Raising a lower bound a few operators at a time: 6 electrons in 5 orbitals of the molecule O=CN=O

The molecule CHNO₂ (SMILES O=CN=O, with its heavy atoms numbered from the left). Bond lengths in Å: O1–C 1.20; C–H 1.14. We keep 6 electrons in 5 localized RHF/6-31G orbitals, and freeze the other 24. Filled in the mean field: 1 = σ(C–H), 2 = π(O1–C), 3 = p(O1). Empty: 4 = π*(O1–C), 5 = σ*(C–H).

Let a_p and b_p remove an up and a down electron from orbital p, and E_pq = a_p†a_q + b_p†b_q. Then H = Σ h_pq E_pq + ½ Σ (pq|rs) (E_pq E_rs − δ_qr E_ps) is defined by these rounded integrals, with h_pq = h_qp and (pq|rs) = (qp|rs) = (rs|pq). Any others are set to zero. That can drop small repulsion integrals, apart from their mean field, which we add to h. With that and the rounding, this H is only a model of the active space. Energies are in millihartree.
h11 = −2767, h22 = −3003, h33 = −3037, h44 = −2431, h55 = −1926, h12 = 9, h13 = −142, h14 = −8, h15 = −257, h23 = −2, h24 = −223, h25 = −3, h34 = −2, h35 = 102, h45 = 11
(11|11) = 673, (11|22) = 353, (11|33) = 308, (11|44) = 438, (11|55) = 619, (22|22) = 591, (22|33) = 586, (22|44) = 508, (22|55) = 359, (33|33) = 739, (33|44) = 468, (33|55) = 326, (44|44) = 539, (44|55) = 431, (55|55) = 618
(12|12) = 12, (13|13) = 6, (14|14) = 30, (15|15) = 154, (23|23) = 27, (24|24) = 148, (25|25) = 9, (34|34) = 13, (35|35) = 26, (45|45) = 22
(11|12) = −2, (11|13) = −7, (11|14) = 8, (11|15) = 15, (11|24) = −92, (11|34) = −3, (11|35) = 45, (11|45) = 3, (22|13) = 20, (22|15) = 73, (22|24) = 99, (22|34) = 2, (22|35) = −45, (22|45) = 2, (33|13) = 22, (33|15) = 51, (33|24) = 153, (33|25) = 2, (33|34) = 5, (33|35) = −82, (44|13) = 16, (44|14) = 4, (44|15) = 103, (44|24) = −13, (44|35) = −14, (44|45) = 4, (55|13) = −8, (55|14) = 6, (55|15) = −8, (55|24) = −77, (55|34) = −3, (55|35) = 42, (55|45) = 3
(12|14) = −18, (12|23) = 2, (12|25) = 8, (12|45) = −14, (13|15) = 23, (13|35) = −3, (14|23) = −2, (14|25) = −13, (14|45) = 23, (15|24) = −32, (15|35) = −12, (23|25) = −3, (23|34) = 16, (23|45) = −6, (24|34) = 4, (24|35) = −45, (25|34) = −4, (25|45) = −11, (34|45) = −2

E₀ is the lowest energy of this finite-basis H for N↑ = 3 up and N↓ = 3 down electrons. Write u_p = a_p†a_p and d_p = b_p†b_p for the occupations. ⟨H⟩ is linear in the moments, the expectation values of normal-ordered products, which make up the reduced density matrices (RDMs). As H is real, we can take the state to be real, so that a product and its adjoint have the same moment. We also average every state over exchanging up and down, so that ⟨d1⟩ = ⟨u1⟩ and so on. Minimizing ⟨H⟩ over all values of the moments that meet a chosen set of necessary conditions is a semidefinite program, and gives a lower bound (the variational 2-RDM method, or bootstrap).

The N-representability conditions that we impose are:
- Sum rules: ⟨(N↑ − 3)X⟩ = ⟨(N↓ − 3)X⟩ = 0, where X is 1, a_p†a_q or b_p†b_q.
- Box bounds: a product of occupations has a moment between 0 and 1, and any other moment is within ±0.5.
- ⟨A†A⟩ ≥ 0 for each single operator A that is a product of one or two creators or annihilators.
- The square O†O has ⟨O†O⟩ ≥ 0 for every real combination O of the operators in a chosen basis, so that their moment matrix ⟨A†B⟩ is positive semidefinite. It has a block for each way of changing N↑ and N↓, up to exchanging them: a†a (with b†b and 1), a†b, aa, ba, a†a†, a†b†, a and a†. Complete blocks give the P (pair), Q (hole pair) and G (particle–hole) conditions.

This H is small enough to diagonalize, so we do that first. To make a trial state, we take the main kets of the exact lowest state, and optimize and round their amplitudes. This trial state, which we don't normalize, gives an upper bound. In its kets, pq creates the singlet pair a_p†b_q† + a_q†b_p†, and pp creates a_p†b_p†.
ψ = 200|11 22 33⟩ − 31|11 33 44⟩ − 18|22 33 55⟩ − 6|11 24 33⟩ + 6|11 24 35⟩ − 3|11 22 55⟩ − 3|12 33 45⟩ − 3|13 22 55⟩ − 3|22 33 44⟩ + 3|33 44 55⟩ + 2|11 22 35⟩ − 2|11 22 44⟩ + 2|11 35 44⟩ − |11 24 55⟩ + |15 24 33⟩ + |24 33 55⟩
Its energy is U ≈ −10757.612, and its correlation energy, counted from its first ket, is 45. The orbitals hold 1.98, 1.95, 2.00, 0.05 and 0.02 electrons. By the gap we mean U minus the lower bound, and by a gain or loss a rise or fall of the lower bound. We also solve with complete blocks beforehand, and use that bound and E₀ to judge our progress and decide when to stop.

We start with the operators that act only within orbitals {1, 5}, {2, 4} or {3}:
Complete blocks: a, a†
Block a†a: 1, u1, a1†a5, u2, a2†a4, u3, a4†a2, u4, a5†a1, u5, d1, b1†b5, d2, b2†b4, d3, b4†b2, d4, b5†b1, d5
Block a†b: a1†b1, a1†b5, a2†b2, a2†b4, a3†b3, a4†b2, a4†b4, a5†b1, a5†b5
Block aa: a5a1, a4a2
Block ba: b1a1, b5a1, b2a2, b4a2, b3a3, b2a4, b4a4, b1a5, b5a5
Block a†a†: a1†a5†, a2†a4†
Block a†b†: a1†b1†, a1†b5†, a2†b2†, a2†b4†, a3†b3†, a4†b2†, a4†b4†, a5†b1†, a5†b5†
The bound is then −12168.

At each step we look for single operators or small groups that would rule out the current minimizer, and shortlist them, mainly by cheap estimates that use ψ. We try each candidate by solving again, and keep the one that raises the bound most per operator. Those that we show or work through are picked afterwards: the winner, and a sample that favours large gains and violations. Choices are made before rounding, and ties or very near ties are broken arbitrarily. Gains, losses and computed bounds follow from the rounded gaps, so a very small gain or loss shows as zero. Moments, matrix entries, weights and other diagnostics are each rounded from unrounded values, so they can disagree in the last digits, or show as zero when small. Numbers are computed in floating point unless they are called proved. Proved bounds are rounded outwards, and the windows between them come from the printed numbers, as do percentages. By the minimizer we mean the optimal moments, taken near their analytic centre if they aren't unique.

The dual solution is a certificate: it writes ⟨H⟩ as the bound plus nonnegative terms, such as weighted squares. A term's slack is its value in ψ, so the slacks add up to the gap and show where the bound, or ψ, falls short. In a tight certificate, an operator's square can therefore have a large weight only if the operator nearly annihilates ψ. A certificate's split into squares isn't unique, so squares that we quote in different places can come from different splits. In tables, O combines the new operators, and perhaps some already in the basis, so that its square has a negative average at the minimizer.

Step 1. The gap is 1410. We try 30 candidates, and show 7.
Slack in each block or other part of the certificate, leaving out any that rounds to zero: box bounds 1383, a†a 5, a†b 2, ba 1, a†b† 2, a 5, a† 12.
The off-diagonal moments that lower the minimizer's energy most, relative to ψ, are ⟨d3a3†a5⟩ = 0.5 (0.01 in ψ; coefficient −328 in ⟨H⟩, counting every term with this moment), ⟨d1a3†a5⟩ = −0.5 (0.01 in ψ; coefficient 180 in ⟨H⟩) and ⟨a2†b5†b3a4⟩ = 0.5 (−0.01 in ψ; coefficient −180 in ⟨H⟩).
add | O | ⟨O†O⟩ | in ψ | gain
a3†a1, a3†a4, b3†b4 | u2 + a3†a1 + a3†a4 − d1 + 0.6 b3†b4 | −5.4 | 0.04 | 348
a3†a5 | a3†a5 + 0.7 u1 − 0.7 d2 | −1.4 | 0.02 | 953
b3†b5 | b3†b5 + 0.7 u1 − 0.7 d2 | −1.4 | 0.02 | 953
b5†b3 | b5†b3 + 0.8 u1 − 0.8 a1†a5 − 0.8 a2†a4 − 0.8 d2 | −2.2 | 0.95 | 773
a3†b5 | a3†b5 + 0.8 a3†b3 − 0.6 a5†b5 | −1.6 | <0.01 | 391
b5a3 | b5a3 − 0.7 b5a1 − 0.7 b1a5 | −1.4 | 0.01 | 350
a5†b3† | a5†b3† − 0.8 a3†b3† − 0.6 a2†b4† | −1.6 | <0.01 | 350
We keep a3†a5, which moves an electron from σ*(C–H) to p(O1). Since a3†a5 puts an electron into the nearly full p(O1), it nearly annihilates ψ, and its square averages to only 0.0024 there. The new certificate has a3†a5 in the square of a3†a5 + 0.38 u1 − 0.12 b2†b4 − 1.04 + …, with weight 725, and its cross terms with a3†a5 supply all of the coefficient −180 of ⟨a2†b5†b3a4⟩ in ⟨H⟩.

Step 2. The gap is 457. We try 31 candidates, and show 8.
Terms with most slack, taking at most one from each block: 96(0.5 − ⟨d5a1†a3⟩) has 48; 92(0.5 − ⟨d1a1†a3⟩) has 46.
(a) The minimizer has ⟨a2†b4†b3a5⟩ = 0.5 (0.00 in ψ; coefficient −16 in ⟨H⟩), ⟨u2⟩ = 0.97, ⟨u3⟩ = 0.97, ⟨u4⟩ = 0.05, ⟨u5⟩ = 0.03, ⟨u2d4⟩ = 0.02 and ⟨u3d5⟩ = 0.01. For O = a2†b4† − a5†b3†,
⟨O†O⟩ = [1 − ⟨u2⟩ − ⟨u4⟩ + ⟨u2d4⟩] + [1 − ⟨u3⟩ − ⟨u5⟩ + ⟨u3d5⟩] − 2⟨a2†b4†b3a5⟩ = 0.00 + 0.01 − 1.00 = −0.99, against less than 0.01 in ψ.
Adding a5†b3† would constrain ⟨d5a1†a3⟩, ⟨a1†b1†b5a3⟩, ⟨a2†b4†b5a3⟩, ⟨a2†b4†b3a5⟩ and 2 more, whose box-bound terms have slack 48 + 46 + 12 + 8 + 10 = 124. It gains 123.
(b) The minimizer has ⟨d3a1†a3⟩ = −0.5 (0.00 in ψ; coefficient 88 in ⟨H⟩), ⟨d1a1†a3⟩ = 0.5 (0.00 in ψ; coefficient −28 in ⟨H⟩), ⟨u1⟩ = 0.98 and ⟨u1u3⟩ = 0.97. For O = a1†a3 − 0.7 d1 + 0.7 d3,
⟨O†O⟩ = [⟨u3⟩ − ⟨u1u3⟩] + 0.49⟨u1⟩ + 0.49⟨u3⟩ − 1.4⟨d1a1†a3⟩ + 1.4⟨d3a1†a3⟩ − 0.98⟨u1u3⟩ = 0.00 + 0.48 + 0.48 − 0.70 − 0.70 − 0.95 = −1.39, against 0.02 in ψ.
Adding a1†a3 would constrain ⟨d5a1†a3⟩, ⟨d1a1†a3⟩, ⟨a1†b1†b5a3⟩, ⟨a1†b3†b1a5⟩ and 4 more, whose box-bound terms have slack 48 + 46 + 46 + 46 + 28 = 214. It gains 217.
(c) The minimizer has ⟨a1†b3†b1a5⟩ = −0.5 (0.00 in ψ; coefficient 92 in ⟨H⟩) and ⟨u1d1⟩ = 0.98. For O = a1†b1 − a3†b5,
⟨O†O⟩ = [⟨u1⟩ − ⟨u1d1⟩] + [⟨u5⟩ − ⟨u3d5⟩] + 2⟨a1†b3†b1a5⟩ = 0.00 + 0.02 − 1.00 = −0.98, against less than 0.01 in ψ.
Adding a3†b5 would constrain ⟨d5a1†a3⟩, ⟨a1†b3†b1a5⟩, ⟨a2†b5†b4a3⟩, ⟨a2†b3†b4a5⟩ and 2 more, whose box-bound terms have slack 48 + 46 + 12 + 8 + 10 = 124. It gains 123.
Gains from other candidates: a3†a1 → 215; a3†a4 → 67; b1†b3 → 216; b3†b4 → 62; b5a3 → 121.
We keep a1†a3, which moves an electron from p(O1) to σ(C–H). Since a1†a3 puts an electron into the nearly full σ(C–H), it nearly annihilates ψ, and its square averages to only 0.0091 there. The new certificate has a1†a3 in the square of a1†a3 + 0.97 a1†a5 − 0.86 u1 + 1.73 + …, with weight 262.

Step 3. The gap is 240.2. We try 31 candidates, and show 8.
Slack by part: box bounds 212, a†a 16, a†b 2, ba 1, a†b† 3, a 3, a† 3.
Terms with most slack: 24(0.5 − ⟨a2†b5†b4a3⟩) has 12; 24(0.5 + ⟨u5a1†a4⟩) has 12.
(a) The minimizer has ⟨d2a4†a5⟩ = 0.5 (0.00 in ψ; coefficient 8 in ⟨H⟩), ⟨a3†b5†b4a4⟩ = 0.5 (0.00 in ψ; coefficient −8 in ⟨H⟩), ⟨a3†b4†b5a4⟩ = 0.5 (0.00 in ψ; coefficient −8 in ⟨H⟩), ⟨u2⟩ = 0.97, ⟨u4⟩ = 0.04, ⟨u5⟩ = 0.03, ⟨u3u4⟩ = 0.03, ⟨u4u5⟩ = 0.02 and ⟨u2a3†a4⟩ = −0.5. For O = b3†b4 − 0.8 a4†a5 − 0.7 a5†a4 + 0.6 d2,
⟨O†O⟩ = [⟨u4⟩ − ⟨u3u4⟩] + 0.64[⟨u5⟩ − ⟨u4u5⟩] + 0.49[⟨u4⟩ − ⟨u4u5⟩] + 0.36⟨u2⟩ − 1.6⟨a3†b5†b4a4⟩ − 1.4⟨a3†b4†b5a4⟩ + 1.2⟨u2a3†a4⟩ − 1.8⟨d2a4†a5⟩ = 0.38 (diagonal) − 3.00 (cross terms) = −2.62, against 0.37 in ψ.
Adding a4†a5, a5†a4 and b3†b4 would constrain ⟨u5a1†a4⟩, ⟨u2a3†a4⟩, ⟨d3a3†a4⟩, ⟨u4a2†a3⟩ and 12 more, whose box-bound terms have slack 12 + 10 + 10 + 8 + 56 = 96. They gain 100.5, and separately they gain 32.1, 24.1 and 61.8.
(b) The minimizer has ⟨a2†b4†b3a4⟩ = −0.5 (0.00 in ψ; coefficient 16 in ⟨H⟩), ⟨u3a4†a5⟩ = 0.5 (0.00 in ψ; coefficient 0 in ⟨H⟩), ⟨u2u4⟩ = 0.01, ⟨u3u5⟩ = 0.01, ⟨a4†a5⟩ = −0.02 and ⟨a2†b5†b3a4⟩ = −0.01. For O = a3†a4 + 0.7 a3†a5 + 0.7 b2†b4,
⟨O†O⟩ = [⟨u4⟩ − ⟨u3u4⟩] + 0.49[⟨u5⟩ − ⟨u3u5⟩] + 0.49[⟨u4⟩ − ⟨u2u4⟩] + 1.4[⟨a4†a5⟩ − ⟨u3a4†a5⟩] + 1.4⟨a2†b4†b3a4⟩ + 0.98⟨a2†b5†b3a4⟩ = 0.01 + 0.01 + 0.01 − 0.73 − 0.70 − 0.01 = −1.41, against 0.01 in ψ.
Adding a3†a4 would constrain ⟨u2a3†a4⟩, ⟨d3a3†a4⟩, ⟨u4a2†a3⟩, ⟨a2†b4†b3a4⟩ and 5 more, whose box-bound terms have slack 10 + 10 + 8 + 8 + 28 = 64. It gains 65.9.
Gains from other candidates: a4†a3 → 55.5; b1†b4 → 42.4; b3†b4 → 61.8; b4†b3 → 50.7; a3†b5 → 28.2; b5a3 → 29.2.
We keep a3†a4, which moves an electron from π*(O1–C) to p(O1).

Step 4. The gap is 174.3. We try 29 candidates, and show 6.
Terms with most slack: 24(0.5 − ⟨a2†b5†b4a3⟩) has 12; 24(0.5 + ⟨u5a1†a4⟩) has 12.
Off the diagonal, the energy is lowered most by ⟨d1a1†a4⟩ = −0.5 (0.00 in ψ; coefficient 32 in ⟨H⟩), ⟨a2†b5†b4a3⟩ = 0.5 (0.00 in ψ; coefficient −24 in ⟨H⟩), ⟨u5a1†a4⟩ = −0.5 (0.00 in ψ; coefficient 24 in ⟨H⟩) and ⟨d5a1†a4⟩ = −0.5 (0.00 in ψ; coefficient 24 in ⟨H⟩).
The minimizer has ⟨a2†b3†b2a5⟩ = 0.5 (0.00 in ψ; coefficient −12 in ⟨H⟩), ⟨u2⟩ = 0.97, ⟨u5⟩ = 0.02, ⟨u2d2⟩ = 0.97 and ⟨u3d5⟩ = 0.01. For O = a2†b2 + a3†b5,
⟨O†O⟩ = [⟨u2⟩ − ⟨u2d2⟩] + [⟨u5⟩ − ⟨u3d5⟩] − 2⟨a2†b3†b2a5⟩ = 0.00 + 0.01 − 1.00 = −0.99, against less than 0.01 in ψ.
Adding a3†b5 would constrain ⟨a2†b5†b4a3⟩, ⟨a2†b3†b4a5⟩, ⟨a2†b3†b2a5⟩ and ⟨a3†b4†b5a4⟩, whose box-bound terms have slack 12 + 8 + 6 + 4 = 30. It gains 28.1.
Other candidates:
add | O | ⟨O†O⟩ | in ψ | gain
a1†a4 | a1†a4 + 0.7 d1 − 0.7 d3 | −1.4 | 0.01 | 42.8
a4†a1 | d1 − d3 + 0.8 a4†a1 | −1.0 | 0.63 | 37.8
b5†b4 | b5†b4 − 0.7 u3 + 0.7 d1 | −1.4 | 0.03 | 23.1
b3a5 | b4a2 − b3a5 | −1.0 | 0.01 | 29.2
a5†b3† | a2†b4† − a5†b3† | −1.0 | <0.01 | 31.8
We keep a1†a4, which moves an electron from π*(O1–C) to σ(C–H).

Step 5. The gap is 131.5. We try 27 candidates, and show 13.
Slack by part: box bounds 106, a†a 17, a†b 2, ba 1, a†b† 3, a 2, a† 1.
(a) The minimizer has ⟨a3†b5†b4a4⟩ = 0.5 (0.00 in ψ; coefficient −8 in ⟨H⟩), ⟨u4⟩ = 0.04, ⟨u5⟩ = 0.02, ⟨u3u4⟩ = 0.03 and ⟨u4u5⟩ = 0.02. For O = a3†a4 − b4†b5,
⟨O†O⟩ = [⟨u4⟩ − ⟨u3u4⟩] + [⟨u5⟩ − ⟨u4u5⟩] − 2⟨a3†b5†b4a4⟩ = 0.01 + 0.00 − 1.00 = −0.99, against 0.01 in ψ.
Adding b4†b5 would constrain ⟨d3a4†a5⟩, ⟨a3†b5†b4a4⟩, ⟨d2a4†a5⟩ and ⟨d4a4†a5⟩, whose box-bound terms have slack 6 + 4 + 2 + 2 = 14. It gains 16.2.
(b) The minimizer has ⟨a2†b4†b5a3⟩ = 0.5 (0.00 in ψ; coefficient −24 in ⟨H⟩), ⟨u2⟩ = 0.97, ⟨u3⟩ = 0.98, ⟨u2d4⟩ = 0.01 and ⟨u3d5⟩ = 0.01. For O = a2†b4† − a3†b5†,
⟨O†O⟩ = [1 − ⟨u2⟩ − ⟨u4⟩ + ⟨u2d4⟩] + [1 − ⟨u3⟩ − ⟨u5⟩ + ⟨u3d5⟩] − 2⟨a2†b4†b5a3⟩ = 0.00 + 0.01 − 1.00 = −0.99, against less than 0.01 in ψ.
Adding a3†b5† would constrain ⟨a2†b4†b5a3⟩, ⟨a2†b4†b3a5⟩, ⟨a2†b2†b5a3⟩ and ⟨a3†b5†b4a4⟩, whose box-bound terms have slack 12 + 8 + 6 + 4 = 30. It gains 31.8.
(c) The minimizer has ⟨a2†b4†b3a5⟩ = 0.5 (0.00 in ψ; coefficient −16 in ⟨H⟩). For O = a2†b4† − a5†b3†,
⟨O†O⟩ = [1 − ⟨u2⟩ − ⟨u4⟩ + ⟨u2d4⟩] + [1 − ⟨u3⟩ − ⟨u5⟩ + ⟨u3d5⟩] − 2⟨a2†b4†b3a5⟩ = 0.00 + 0.01 − 1.00 = −0.99, against less than 0.01 in ψ.
Adding a5†b3† would constrain ⟨a2†b4†b5a3⟩, ⟨a2†b4†b3a5⟩, ⟨a2†b2†b5a3⟩ and ⟨a3†b5†b4a4⟩, whose box-bound terms have slack 12 + 8 + 6 + 4 = 30. It gains 31.8.
Gains from other candidates: a2†a1 → 8.7; b2†b5 → 16.9; b3†b2 → 4.4; b5†b4 → 16.1; a3†b5 → 28.1; a5†b3 → 17.1; b5a3 → 29.2; b3a5 → 29.2; a2†a3† and a3†a5† → 8.9; a3†a5† → 4.5.
We keep a3†b5†, which puts a pair into p(O1) and σ*(C–H). The new certificate has a3†b5† in the square of a3†b3† + 0.93 a5†b1† − 0.68 a3†b5† + 0.09 a2†b4† + …, with weight 205, and its cross terms with a3†b5† supply all of the coefficient −24 of ⟨a2†b4†b5a3⟩ in ⟨H⟩.

Step 6. The gap is 99.7. We try 29 candidates, and show 10.
Terms with most slack: 24(0.5 − ⟨a2†b5†b4a3⟩) has 12; 16(0.5 − ⟨a2†b3†b4a5⟩) has 8; the square of a3†a5 + 0.33 u5 + 0.32 u1 − 0.46 + … with weight 714 has 8.
(a) The minimizer has ⟨a3†b4†b5a4⟩ = 0.5 (0.00 in ψ; coefficient −8 in ⟨H⟩), ⟨u4⟩ = 0.04, ⟨u3u4⟩ = 0.03 and ⟨u4u5⟩ = 0.02. For O = a3†a4 − b5†b4,
⟨O†O⟩ = [⟨u4⟩ − ⟨u3u4⟩] + [⟨u4⟩ − ⟨u4u5⟩] − 2⟨a3†b4†b5a4⟩ = 0.01 + 0.02 − 1.00 = −0.97, against 0.03 in ψ.
Adding b5†b4 would constrain ⟨d3a4†a5⟩, ⟨a3†b4†b5a4⟩, ⟨d2a4†a5⟩ and ⟨d4a4†a5⟩, whose box-bound terms have slack 6 + 4 + 2 + 2 = 14. It gains 16.0.
(b) The minimizer has ⟨a2†b3†b2a5⟩ = 0.5 (0.00 in ψ; coefficient −12 in ⟨H⟩), ⟨u2⟩ = 0.97, ⟨u5⟩ = 0.02, ⟨u2d2⟩ = 0.96 and ⟨u3d5⟩ = 0.01. For O = a2†b2 + a3†b5,
⟨O†O⟩ = [⟨u2⟩ − ⟨u2d2⟩] + [⟨u5⟩ − ⟨u3d5⟩] − 2⟨a2†b3†b2a5⟩ = 0.01 + 0.01 − 1.00 = −0.98, against less than 0.01 in ψ.
Adding a3†b5 would constrain ⟨a2†b5†b4a3⟩, ⟨a2†b3†b4a5⟩, ⟨a2†b3†b2a5⟩ and ⟨a3†b4†b5a4⟩, whose box-bound terms have slack 12 + 8 + 6 + 4 = 30. It gains 28.4.
(c) The minimizer has ⟨a1†b3†b2a4⟩ = 0.5 (0.00 in ψ; coefficient −8 in ⟨H⟩), ⟨u1⟩ = 0.98, ⟨u3⟩ = 0.98, ⟨u1d3⟩ = 0.97 and ⟨u2d4⟩ = 0.02. For O = a1†b3† − a4†b2†,
⟨O†O⟩ = [1 − ⟨u1⟩ − ⟨u3⟩ + ⟨u1d3⟩] + [1 − ⟨u2⟩ − ⟨u4⟩ + ⟨u2d4⟩] − 2⟨a1†b3†b2a4⟩ = 0.01 + 0.01 − 1.00 = −0.98, against less than 0.01 in ψ.
Adding a1†b3† would constrain ⟨a1†b3†b2a2⟩ and ⟨a1†b3†b2a4⟩, whose box-bound terms have slack 4 + 4 = 8. It gains 8.5.
Gains from other candidates: a2†a5 → 12.7; a5†a4 → 12.1; b4†b5 → 12.8; a3†a5† → 4.3; a2†b1† and a3†b4† → 14.4; a3†b1† → 8.4; a3†b4† → 6.3.
We keep a3†b5, which moves an electron from σ*(C–H) to p(O1) and flips its spin.

Step 7. The gap is 71.3. We try 29 candidates.
Slack by part: box bounds 46, a†a 15, a†b 3, ba 1, a†b† 3, a 2, a† 1.
Off the diagonal, the energy is lowered most by ⟨a2†b3†b5a4⟩ = 0.10 (0.03 in ψ; coefficient −180 in ⟨H⟩), ⟨a1†b1†b5a5⟩ = −0.123 (−0.089 in ψ; coefficient 308 in ⟨H⟩), ⟨a2†a3†a5a4⟩ = 0.08 (0.03 in ψ; coefficient −164 in ⟨H⟩) and ⟨d4a4†a5⟩ = −0.5 (0.00 in ψ; coefficient 16 in ⟨H⟩).
As a check, we then solve for each operator not yet in block a†a, with these gains: a1†a2 → 5.0; a2†a1 → 8.5; a2†a3 → 4.3; a2†a5 → 12.6; a3†a1 → 0.5; a3†a2 → 4.7; a4†a1 → 0.0; a4†a3 → 1.5; a4†a5 → 13.0; a5†a2 → 8.5; a5†a3 → 7.2; a5†a4 → 12.1; b1†b2 → 5.0; b1†b3 → 0.0; b1†b4 → 0.0; b2†b1 → 4.5; b2†b3 → 4.2; b2†b5 → 8.7; b3†b1 → 1.2; b3†b2 → 4.3; b3†b4 → 0.0; b3†b5 → 2.7; b4†b1 → 0.0; b4†b3 → 1.5; b4†b5 → 13.0; b5†b2 → 8.7; b5†b3 → 8.2; b5†b4 → 12.0.
And for each not yet in block ba: b2a1 → 0.0; b3a1 → 3.4; b4a1 → 0.3; b1a2 → 0.0; b3a2 → 0.0; b5a2 → 1.9; b1a3 → 3.4; b2a3 → 0.0; b4a3 → 0.0; b5a3 → 0.0; b1a4 → 0.3; b3a4 → 0.0; b5a4 → 4.3; b2a5 → 1.9; b3a5 → 0.0; b4a5 → 4.3.
The best of these is also the best of our candidates. We keep b4†b5, which moves an electron from σ*(C–H) to π*(O1–C).

Step 8. The gap is 58.3. We try 30 candidates, and show 11.
Terms with most slack: the square of a3†a5 + 0.26 u1 + 0.24 u5 − 0.31 + … with weight 781 has 7; 8.0(0.5 + ⟨a1†b2†b3a2⟩) has 4.0.
(a) The minimizer has ⟨a2†a4†a5a3⟩ = 0.5 (0.00 in ψ; coefficient −8 in ⟨H⟩), ⟨u4⟩ = 0.04, ⟨u5⟩ = 0.02, ⟨u2u5⟩ = 0.02 and ⟨u3u4⟩ = 0.03. For O = a2†a5 + a3†a4,
⟨O†O⟩ = [⟨u5⟩ − ⟨u2u5⟩] + [⟨u4⟩ − ⟨u3u4⟩] − 2⟨a2†a4†a5a3⟩ = 0.00 + 0.01 − 1.00 = −0.99, against less than 0.01 in ψ.
Adding a2†a5 would constrain ⟨u1a2†a5⟩, ⟨a2†a4†a5a3⟩ and ⟨d3a2†a5⟩, whose box-bound terms have slack 4 + 4 + 4 = 12. It gains 12.4.
(b) The minimizer has ⟨a1†a3†a4a2⟩ = −0.5 (0.00 in ψ; coefficient 8 in ⟨H⟩), ⟨u1⟩ = 0.98, ⟨u2⟩ = 0.97, ⟨u3⟩ = 0.98, ⟨u1u3⟩ = 0.98 and ⟨u2u4⟩ = 0.01. For O = a1†a3† + a2†a4†,
⟨O†O⟩ = [1 − ⟨u1⟩ − ⟨u3⟩ + ⟨u1u3⟩] + [1 − ⟨u2⟩ − ⟨u4⟩ + ⟨u2u4⟩] + 2⟨a1†a3†a4a2⟩ = 0.02 + 0.00 − 1.00 = −0.98, against less than 0.01 in ψ.
Adding a1†a3† would constrain ⟨a1†a3†a4a2⟩, whose box-bound term has slack 4. It gains 4.0.
Gains from other candidates: a1†a2, a2†a1 and b3†b2 → 28.1; a2†a1 → 11.8; a2†a1, b2†b3 and b3†b2 → 32.3; a5†a2 → 8.1; a5†a4 → 1.3; b2†b5 → 8.5; a1†b3 → 8.0; a3†b1 → 8.3; a3†b1† → 8.4.
We keep a2†a5, which moves an electron from σ*(C–H) to π(O1–C).

Step 9. The gap is 45.9. We try 31 candidates, and show 12.
Slack by part: box bounds 24.0, single operators 0.5, a†a 14.6, a†b 2.9, ba 0.8, a†a† 0.1, a†b† 2.4, a† 0.6.
(a) The minimizer has ⟨a1†b3†b2a4⟩ = 0.5 (0.00 in ψ; coefficient −8 in ⟨H⟩), ⟨u1d3⟩ = 0.97 and ⟨u2d4⟩ = 0.02. For O = b4a2 − 0.4 b1a3,
⟨O†O⟩ = ⟨u2d4⟩ + 0.16⟨u1d3⟩ − 0.8⟨a1†b3†b2a4⟩ = 0.02 + 0.16 − 0.40 = −0.22, against 0.16 in ψ.
Adding b1a3 would constrain ⟨a1†b3†b2a2⟩ and ⟨a1†b3†b2a4⟩, whose box-bound terms have slack 4.0 + 4.0 = 8.0. It gains 3.6.
(b) The minimizer has ⟨a1†a3†a4a2⟩ = −0.5 (0.00 in ψ; coefficient 8 in ⟨H⟩), ⟨u1⟩ = 0.98, ⟨u4⟩ = 0.04, ⟨u1u2⟩ = 0.96 and ⟨u3u4⟩ = 0.03. For O = a2†a1 + a3†a4,
⟨O†O⟩ = [⟨u1⟩ − ⟨u1u2⟩] + [⟨u4⟩ − ⟨u3u4⟩] + 2⟨a1†a3†a4a2⟩ = 0.02 + 0.01 − 1.00 = −0.97, against 0.03 in ψ.
Adding a2†a1 would constrain ⟨d1a1†a2⟩ and ⟨a1†a3†a4a2⟩, whose box-bound terms have slack 4.0 + 4.0 = 8.0. It gains 8.8.
(c) The minimizer has ⟨a1†b2†b3a2⟩ = −0.5 (0.00 in ψ; coefficient 8 in ⟨H⟩), ⟨u2⟩ = 0.97 and ⟨u2d2⟩ = 0.97. For O = a2†b2 − a3†b1,
⟨O†O⟩ = [⟨u2⟩ − ⟨u2d2⟩] + [⟨u1⟩ − ⟨u1d3⟩] + 2⟨a1†b2†b3a2⟩ = 0.00 + 0.01 − 1.00 = −0.99, against 0.01 in ψ.
Adding a3†b1 would constrain ⟨a1†b2†b3a2⟩ and ⟨a1†b2†b3a4⟩, whose box-bound terms have slack 4.0 + 4.0 = 8.0. It gains 8.3.
Gains from other candidates: a2†a3 → 5.3; a2†a3 and b2†b1 → 13.6; a3†a2, b1†b2 and b2†b1 → 13.4; a1†b3 → 8.0; a3a1 → 3.1; b3a1 → 3.6; a1†a3† → 4.0; a1†b3† → 8.5; a3†b1† → 8.4.
We keep a2†a1, which moves an electron from σ(C–H) to π(O1–C). The new certificate has a2†a1 in the square of b4†b5 − 0.58 a2†a1 − 0.37 a2†a5 + 0.33 u1 + …, with weight 74.

Step 10. The gap is 37.1. We try 30 candidates, and show 10.
Terms with most slack: the square of a3†a5 + 0.25 u1 + 0.21 u5 − 0.38 + … with weight 790 has 7; 8.0(0.5 + ⟨a1†b2†b3a2⟩) has 4.0; 8.0(0.5 − ⟨a1†b2†b3a4⟩) has 4.0.
(a) The minimizer has ⟨a1†b3†b2a4⟩ = 0.5 (0.00 in ψ; coefficient −8 in ⟨H⟩), ⟨u1⟩ = 0.98, ⟨u2⟩ = 0.97, ⟨u3⟩ = 0.98, ⟨u4⟩ = 0.04, ⟨u1d3⟩ = 0.97 and ⟨u2d4⟩ = 0.02. For O = a1†b3† − a4†b2†,
⟨O†O⟩ = [1 − ⟨u1⟩ − ⟨u3⟩ + ⟨u1d3⟩] + [1 − ⟨u2⟩ − ⟨u4⟩ + ⟨u2d4⟩] − 2⟨a1†b3†b2a4⟩ = 0.01 + 0.01 − 1.00 = −0.98, against less than 0.01 in ψ.
Adding a1†b3† would constrain ⟨a1†b3†b2a2⟩ and ⟨a1†b3†b2a4⟩, whose box-bound terms have slack 4.0 + 4.0 = 8.0. It gains 8.5.
(b) The minimizer has ⟨a1†b2†b3a2⟩ = −0.5 (0.00 in ψ; coefficient 8 in ⟨H⟩) and ⟨u2d2⟩ = 0.97. For O = a1†b3 − a2†b2,
⟨O†O⟩ = [⟨u3⟩ − ⟨u1d3⟩] + [⟨u2⟩ − ⟨u2d2⟩] + 2⟨a1†b2†b3a2⟩ = 0.01 + 0.00 − 1.00 = −0.99, against 0.01 in ψ.
Adding a1†b3 would constrain ⟨a1†b2†b3a2⟩ and ⟨a1†b2†b3a4⟩, whose box-bound terms have slack 4.0 + 4.0 = 8.0. It gains 7.9.
Gains from other candidates: b2†b3 → 8.5; b3†b2 → 8.3; a3†b1 → 8.4; b2a1, b3a2 and b3a4 → 2.7; b2a1 and b3a4 → 2.6; b3a1 → 3.6; b1a3 → 3.6; a3†b1† → 8.4.
We keep a1†b3†, which puts a pair into σ(C–H) and p(O1).

Step 11. The gap is 28.57. We try 30 candidates, and show 14.
(a) The minimizer has ⟨a1†b2†b3a2⟩ = −0.5 (0.00 in ψ; coefficient 8 in ⟨H⟩), ⟨a1†b2†b3a4⟩ = 0.5 (0.00 in ψ; coefficient −8 in ⟨H⟩), ⟨u1⟩ = 0.98, ⟨u3⟩ = 0.98, ⟨u1u2⟩ = 0.96, ⟨u1u4⟩ = 0.03, ⟨u2u3⟩ = 0.96 and ⟨u1a2†a4⟩ = −0.03. For O = a2†a3 + 0.9 b2†b1 − 0.3 b4†b1,
⟨O†O⟩ = [⟨u3⟩ − ⟨u2u3⟩] + 0.81[⟨u1⟩ − ⟨u1u2⟩] + 0.09[⟨u1⟩ − ⟨u1u4⟩] + 1.8⟨a1†b2†b3a2⟩ − 0.6⟨a1†b2†b3a4⟩ + 0.54⟨u1a2†a4⟩ = 0.02 + 0.02 + 0.09 − 0.90 − 0.30 − 0.02 = −1.09, against 0.12 in ψ.
Adding a2†a3, b2†b1 and b4†b1 gains 10.12, and separately they gain 0.92, 0.97 and 0.52.
(b) The minimizer has ⟨a2†a3⟩ = 0.018 (0.000 in ψ; coefficient −8 in ⟨H⟩) and ⟨u4a2†a3⟩ = −0.017 (0.000 in ψ; coefficient −16 in ⟨H⟩). For A = a2†a4† and B = a3†a4†,
⟨A†A⟩ = 1 − ⟨u2⟩ − ⟨u4⟩ + ⟨u2u4⟩ = 0
⟨A†B⟩ = −⟨a2†a3⟩ + ⟨u4a2†a3⟩ = −0.035, ⟨B†B⟩ = 1 − ⟨u3⟩ − ⟨u4⟩ + ⟨u3u4⟩ = 0.003
So O = A + B has ⟨O†O⟩ = −0.067, against 0.0016 in ψ.
Adding a3†a4† gains 0.27.
(c) The minimizer has ⟨u2⟩ = 0.97, ⟨u1d3⟩ = 0.98 and ⟨u2d2⟩ = 0.97. For O = a2†b2 − a3†b1,
⟨O†O⟩ = [⟨u2⟩ − ⟨u2d2⟩] + [⟨u1⟩ − ⟨u1d3⟩] + 2⟨a1†b2†b3a2⟩ = 0.00 + 0.00 − 1.00 = −1.00, against 0.01 in ψ.
Adding a3†b1 gains 8.10.
Gains from other candidates: a1†a2 → 0.69; a2†a3 → 0.92; a2†a3 and b2†b1 → 5.65; a3†a2 → 0.26; a4†a3 → 1.42; b3†b2 → 4.31; b5†b3 → 7.04; a1†b3 → 7.99; a1†b2† and a2†b3† → 4.71; a1†b2† and a4†b3† → 4.12; a2†b1†, a3†b2† and a3†b4† → 8.72.
We keep a3†b1, which moves an electron from σ(C–H) to p(O1) and flips its spin. The new certificate has a3†b1 in the square of a5†b5 + 0.99 a1†b1 + 0.94 a1†b5 + 0.92 a3†b1 + 0.12 a2†b4 + …, with weight 37, and its cross terms with a3†b1 supply all of the coefficient −8 of ⟨a1†b2†b3a4⟩ in ⟨H⟩.

If a square averages to −v at the minimizer, forcing it up to zero should raise the bound by about kv²/2, where k is its stiffness. A new operator often gains more than that, since it allows other squares too. One extra solve gives the stiffness of every square: 1/k = gᵀ(∇²Φ)⁻¹g, where g is the gradient of that average with respect to the independent moments, and Φ = −μ Σ log det is the interior-point solver's barrier, summed over the blocks and scalar inequalities, at the central path's point with μ = gap/200. These estimates can be a poor guide, so we leave them out at steps where box bounds account for much of the gap.

Step 12. The gap is 20.47. We try 29 candidates, and show 10.
Terms with most slack: the square of a3†a5 + 0.19 u1 + 0.18 b1†b5 − 0.25 + … with weight 788 has 7; the square of a1†b1† + 0.55 a3†b3† − 0.16 a1†b5† + 0.15 a5†b5† + … with weight 354 has 1.6.
Off the diagonal, the energy is lowered most by ⟨a2†b3†b5a4⟩ = 0.09 (0.03 in ψ; coefficient −180 in ⟨H⟩), ⟨a1†b1†b5a5⟩ = −0.118 (−0.089 in ψ; coefficient 308 in ⟨H⟩), ⟨a3†a5⟩ = −0.016 (0.006 in ψ; coefficient 408 in ⟨H⟩) and ⟨a2†a3†a5a4⟩ = 0.08 (0.03 in ψ; coefficient −164 in ⟨H⟩).
add | lowest eigenvector of the enlarged matrix | eigenvalue −v | eigenvector's square in ψ | k | kv²/2 | gain
a1†a2 | 0.7 a1†a2 + 0.6 a1†a3 + 0.2 b2†b4 − 0.2 b1†b5 + … | −0.034 | 0.0082 | 700 | 0.40 | 0.67
a3†a1 | 0.7 a3†a1 + 0.6 a2†a1 + 0.1 d4 − 0.1 b4†b5 + … | −0.045 | 0.012 | 28 | 0.03 | 0.50
a3†a2 | 0.7 a3†a2 − 0.6 u1 + 0.3 u4 + 0.2 u2 + … | −0.039 | 0.0033 | 4.6 | <0.01 | 0.27
a5†a3 | 0.7 b2†b4 + 0.6 a2†a4 + 0.3 b1†b5 − 0.1 a5†a3 + … | −0.015 | 0.0089 | 23000 | 2.6 | 6.39
b5†b3 | 0.6 a2†a4 + 0.5 b2†b4 + 0.3 a1†a5 − 0.1 b5†b3 + … | −0.016 | 0.0092 | 1500 | 0.19 | 7.06
a1†b3 | 0.6 a1†b3 + 0.5 a4†b4 + 0.5 a3†b1 + 0.3 a2†b4 + … | −0.0077 | 0.0035 | 1800 | 0.05 | 0.49
a5†b3 | 0.8 a2†b4 + 0.4 a1†b5 − 0.4 a3†b5 + 0.1 a5†b3 + … | −0.011 | 0.010 | 15000 | 0.91 | 1.84
a4a1, a4a3, a5a3 | 0.7 a5a3 − 0.5 a5a1 − 0.4 a4a1 + 0.3 a4a3 + … | −0.0045 | 0.010 | 11000 | 0.11 | 0.15
b3a1, b1a3 | 0.7 b4a4 − 0.6 b5a5 + 0.2 b5a1 + 0.2 b1a5 + … | −0.011 | 0.011 | 2800 | 0.17 | 0.90
a3†a4† | 0.7 a2†a4† + 0.7 a3†a4† + … | −0.033 | 0.0008 | 840 | 0.46 | 0.28
We keep b5†b3, which moves an electron from p(O1) to σ*(C–H).

Steps 13 to 25, showing only what we keep:
step | gap | add | O | ⟨O†O⟩ | in ψ | gain
13 | 13.41 | a5†a3 | a2†a4 + b2†b4 + 0.15 a4†a2 + 0.15 b4†b2 − 0.12 a5†a3 − 0.1 b5†b3 | −0.0044 | 0.012 | 1.90
14 | 11.51 | b4†b3 | a2†a5 − 0.5 a2†a4 − 0.1 b4†b2 − 0.1 b4†b3 + 0.04 b5†b1 | −0.0068 | 0.013 | 0.81
15 | 10.70 | b3†b5 | a3†a4 + b3†b5 | −0.59 | 0.003 | 0.75
16 | 9.95 | a5†b3† | a3†b5† − a5†b3† | −0.0045 | 0.00019 | 0.82
17 | 9.13 | a5†a4 | b4†b5 − 0.4 a2†a1 − 0.4 a5†a4 − 0.3 u5 | −0.0035 | 0.016 | 0.61
18 | 8.52 | b1†b2 | a3†a5 + 0.9 b1†b2 − 0.7 a1†a5 + 0.3 a2†a4 − 0.1 b5†b1 | −0.014 | 0.010 | 0.42
19 | 8.10 | a2†b3†, a3†b2†, a5†b4† | a3†b2† + 0.9 a2†b3† − 0.1 a5†b4† | −0.020 | 0.0057 | 1.14
20 | 6.96 | b4†b1 | a2†a5 − 0.4 a1†a4 − 0.06 b4†b1 − 0.04 b4†b3 | −0.0027 | 0.0043 | 0.31
21 | 6.65 | b2†b1 | b4†b5 − 0.4 a2†a1 + 0.4 b1†b2 − 0.3 b2†b1 − 0.2 a5†a4 | −0.0019 | 0.012 | 0.29
22 | 6.36 | b3†b1 | b3†b1 + 0.6 b2†b1 | −0.022 | 0.012 | 0.28
23 | 6.08 | a4†a5 | a4†a5 + b4†b5 − 0.5 a2†a1 − 0.5 b2†b1 | −0.0047 | 0.019 | 0.31
24 | 5.77 | a4†b5† | a2†b3† + a3†b2† − 0.1 a4†b5† − 0.07 a5†b4† | −0.0039 | 0.0066 | 0.21
25 | 5.56 | b3a1, b1a3 | b5a5 + 0.1 b1a1 − 0.03 b3a1 − 0.03 b1a3 | −0.00085 | 0.00090 | 0.41

Step 26. The gap is 5.15. We try 40 candidates, and show 5.
Slack by part: single operators 0.3, a†a 3.1, a†b 0.5, ba 0.3, a†a† 0.1, a†b† 0.9.
Off the diagonal, the energy is lowered most by ⟨a1†b1†b5a5⟩ = −0.097 (−0.089 in ψ; coefficient 308 in ⟨H⟩), ⟨d3a3†a5⟩ = 0.012 (0.006 in ψ; coefficient −328 in ⟨H⟩) and ⟨a2†b3†b5a4⟩ = 0.038 (0.028 in ψ; coefficient −180 in ⟨H⟩).
Gains from some candidates: a4†a3 → 0.15; a5†b3 → 0.06; a3†a5† → 0.11; a1†b2† → 0.14; a2†b1† → 0.14.
A larger group can help where its members can't. So when progress is slow, we may also add many of a block's operators at once, and repeatedly drop those that the certificate needs least. Of the groups along the way that are small enough for one step (never over 14) and keep over 15% of the gain that the pruning starts with, we take the one that gains most per operator. Blocks that are hardly violated or lack fewer than four operators are left out. A dash means that the operators added gain too little to be worth pruning, or that pruning left no such group.
block | lowest eigenvalue if complete | missing operators | gain from all | group left by pruning | its gain | per operator
a†a | −0.0043 | 15 | 0.89 | a1†a2, a4†a1, b2†b3, b2†b5, b5†b4 | 0.57 | 0.11
a†b | −0.0041 | 14 | 0.41 | a1†b3, a5†b3 | 0.12 | 0.060
ba | −0.0017 | 14 | 0.05 | – | – | –
a†a† | −0.0029 | 8 | 1.46 | a1†a2†, a1†a4†, a2†a3†, a2†a5†, a3†a4†, a3†a5†, a4†a5† | 1.44 | 0.21
a†b† | −0.0079 | 9 | 0.60 | a1†b2†, a4†b3† | 0.25 | 0.13
We keep a1†a2†, a1†a4†, a2†a3†, a2†a5†, a3†a4†, a3†a5† and a4†a5†.

With 35 operators added, the bound is −10761.32 and the gap is 3.71. We stop here to keep the program small.

To judge what completing one block would gain, we can add up kv²/2 over the negative eigenvectors that it would have at the last minimizer:
block | lowest eigenvalue | Σ kv²/2 | gain
a†a | −0.0040 | <0.01 | 0.78
a†b | −0.0029 | <0.01 | 0.30
aa | 0.0013 | 0 | 0.00
ba | −0.0023 | <0.01 | 0.07
a†a† | −0.0014 | <0.01 | 0.02
a†b† | −0.0040 | <0.01 | 0.59
Completing every block, which gives all of P, Q and G, would leave a gap of 2.288. Adding the T1 and T2 conditions as well, ⟨O†O + OO†⟩ ≥ 0 for every cubic O, would leave 0.354.

The sum-of-squares certificate for the conditions that we chose, rounded to rational numbers and verified in exact arithmetic, proves E₀ ≥ −10761.32. These are some of its main squares:
weight | operator | slack
643 | a1†a5 + 0.24 b3†b5 + 0.19 d4 − 0.28 + … | 0.20
486 | a2†a4 − 0.7 d1 − 0.68 d5 + 1.41 + … | 0.40
402 | a1†b1† − 0.33 a5†b1† + 0.29 a3†b5† − 0.24 a1†b3† + … | 0.23
257 | a1†b5 + 0.24 a3†b5 − 0.21 a4†b4 + 0.19 a1†b1 + … | 0.25
177 | b5a5 + 0.2 b4a4 + 0.1 b1a1 − 0.06 b4a2 + … | 0.05
175 | a2†b4 + 0.33 a1†b1 + 0.32 a4†b4 − 0.21 a3†b3 + … | 0.16
To see why d1 and the constant go together, note that d1|11 22 33⟩ = |11 22 33⟩. So this ket of ψ is annihilated by d1 − 1. Its square averages to 0.009 in ψ, against 1.0 for d1 alone.
Note that b5a5|22 33 55⟩ = b1a1|11 22 33⟩. These kets have amplitudes −18 and 200 in ψ, so they cancel in b5a5 + 0.09 b1a1. Its square averages to 0.00074 in ψ, against 0.0087 for b5a5 alone.

With the trial state, we have proved −10761.32 ≤ E₀ ≤ −10757.61, a window of 3.71, or 8.2% of ψ's correlation energy. Our earlier diagonalization gave E₀ ≈ −10757.96, so the lower bound is off by 3.36 and the upper by 0.35.